Anticommutation bounds for the Kitaev model on a 12-site fragment of the honeycomb lattice

With Pauli matrices X, Y, Z on 12 sites, H is the sum of
3XᵢXⱼ on i–j = 2–5, 6–7, 8–9, 10–11
YᵢYⱼ on i–j = 1–2, 4–5, 7–10, 8–11
3ZᵢZⱼ on i–j = 2–3, 4–7, 5–8, 9–12
Bound its lowest eigenvalue E₀.

Bounds are rounded outwards (lower ones down, upper ones up). Percentages come from the printed bounds.

The 12 terms alone give E₀ ≥ −8×3 − 4×1 = −28. If strings P anticommute in pairs, (Σ cP)² = Σ c². Split H into such groups, and add up their minima:
  3X₂X₅ + Y₁Y₂ + 3Z₂Z₃ ≥ −√19
  3X₆X₇ + Y₇Y₁₀ + 3Z₄Z₇ ≥ −√19
  3X₈X₉ + 3Z₉Z₁₂ ≥ −√18
  3X₁₀X₁₁ + Y₈Y₁₁ ≥ −√10
  Y₄Y₅ + 3Z₅Z₈ ≥ −√10
So E₀ ≥ −2×√19 − √18 − 2×√10 ≥ −19.285.

Halving some terms between two groups does better:
  1.5X₂X₅ + Y₁Y₂ + 3Z₂Z₃ ≥ −3.5
  1.5X₂X₅ + Y₄Y₅ + 3Z₅Z₈ ≥ −3.5
  3X₆X₇ + Y₇Y₁₀ + 3Z₄Z₇ ≥ −√19
  3X₈X₉ + 3Z₉Z₁₂ ≥ −√18
  3X₁₀X₁₁ + Y₈Y₁₁ ≥ −√10
So E₀ ≥ −2×3.5 − √19 − √18 − √10 ≥ −18.764.

From above, take a stabilizer state with X₆X₇ = X₁₀X₁₁ = Z₂Z₃ = Z₅Z₈ = Z₉Z₁₂ = −1. The other 7 terms average 0, as each anticommutes with one of these (X₂X₅ with Z₂Z₃, X₈X₉ with Z₅Z₈, Y₁Y₂ with Z₂Z₃, Y₄Y₅ with Z₅Z₈, Y₇Y₁₀ with X₆X₇, Y₈Y₁₁ with X₁₀X₁₁, Z₄Z₇ with X₆X₇). So E₀ ≤ −5×3 = −15.

A Lanczos vector on 4096 states certifies E₀ ≤ −18.16397. Relative to that upper bound, the groups are 3.3% off and the stabilizer state 17%. A moment bound minimizes ⟨H⟩ requiring only ⟨O†O⟩ ≥ 0, for O in the span of 1 and:
  the 36 single Paulis (12 moments after symmetry): no gain over −28
  the 12 terms, knowing only which anticommute (Lovász): E₀ ≥ −18.651, 2.7% off
  the terms, with their true products (62 moments): E₀ ≥ −18.651, 2.7% off
  + all strings on a site or bond (81 moments): E₀ ≥ −18.651, 2.7% off
  + products of touching terms (148 moments, 0.1 s): E₀ ≥ −18.182, 0.099% off
  + products of any two terms (395 moments, 0.2 s): E₀ ≥ −18.16398, <0.001% off

Uncertified means of each type of term:
term | Lovász | last relaxation | a ground state
XX | −0.686 | −0.659 | −0.659
YY | −0.283 | −0.222 | −0.222
ZZ | −0.774 | −0.781 | −0.781